Temple and Schur bounds for Fe₄ as a sulfide-bridged cubane

Sites 1, 3, 4 are Fe³⁺ (s = 5/2); site 2 is Fe²⁺ (s = 2). H = Σ J Sᵢ·Sⱼ over 6 bonds (model values, cm⁻¹):
J = 300 on 2–3
J = 280 on 1–2
J = 250 on 1–3, 1–4, 2–4, 3–4
Bound E(S), the lowest energy of total spin S, and find the ground state's spin.

Bounds are rounded outwards (lower ones down, upper ones up), and the squared elements w and the terms of Schur's sum are rounded up. Errors and differences come from the printed numbers.

With S(…) summing spins, H is H₀ = 250 S₁·S₃ + 280 S(1,3)·S₂ + 250 S(1,2,3)·S₄ plus V = 20 S₂·S₃. If S(1,3) and S(1,2,3) have spins a and b, H₀ has Kambe's levels ε = −15 a(a+1) + 15 b(b+1) + 125 S(S+1) − 4121.25. Also 20 S₂·S₃ ≥ −20×2×(5/2 + 1) = −140.

By Weyl, a sector's nth level is at least its nth ε − 140; ρ is this bound for n = 2. Its first Kambe state has ⟨H⟩ = η ≥ E, where each bond of V adds J × projection factors × the dot product of the groups it joins. V's squared elements w to other states follow from 6j symbols, and only nonzero ones are listed. Temple gives E ≥ η − Σw/(ρ − η) if η < ρ. The Schur complement gives E ≥ L if L < ρ and Σ w/(ε − 140 − L) ≤ η − L.

S = 1/2, 10 multiplets: (a, b) = (5, 3) at ε = −4297.5, (4, 2) at −4237.5, (4, 3) at −4147.5, (3, 2) at −4117.5, …
  η = −4297.5 + 20×(1/2)×(−12) = −4417.5, and ρ = −4377.5.
  To (4, 3) at −4147.5: w = 20²×11/6 < 733.4
  Temple: E ≥ −4417.5 − 733.4/40 ≥ −4435.84.
  Schur: L = −4422.92 works, as 733.4/135.42 ≤ 5.416 ≤ 5.42.

S = 3/2, 17 multiplets: (a, b) = (5, 3) at ε = −3922.5, (4, 2) at −3862.5, (3, 1) at −3802.5, (5, 4) at −3802.5, …
  η = −3922.5 + 20×(1/2)×(−12) = −4042.5, and ρ = −4002.5.
  To (4, 3) at −3772.5: w = 20²×11/6 < 733.4
  Temple: E ≥ −4042.5 − 733.4/40 ≥ −4060.84.
  Schur: L = −4047.92 works, as 733.4/135.42 ≤ 5.416 ≤ 5.42.

Diagonalization certifies −4421.2223 ≤ E(1/2) ≤ −4421.2222. Errors from that upper end, relative to η − E ≈ −4417.5 + 4421.2222 = 3.7222, with Schur and Ritz keeping the lowest Kambe states exactly:
  Weyl: ≥ −4437.5 (437%)
  Temple: ≥ −4435.84 (393%)
  1 to 2 states: ≥ −4422.92 (46%), ≤ −4417.5 (100%)
  3 states: ≥ −4421.273 (1.4%), ≤ −4421.10 (3.3%)
  6 states: ≥ −4421.2235 (0.035%), ≤ −4421.2192 (0.081%)
Second-order perturbation theory, −4417.5 − 733.4/150 ≈ −4422.39, is too low by 31% of η − E.

For other spins Weyl gives E(5/2) ≥ −3437.5 from (5, 3), E(7/2) ≥ −2562.5 from (5, 3), E(9/2) ≥ −1437.5 from (5, 3), and no less for the rest. So S = 1/2 is lowest, by between −4047.92 + 4421.2222 = 373.3022 and −4042.5 + 4421.2223 = 378.7223 cm⁻¹.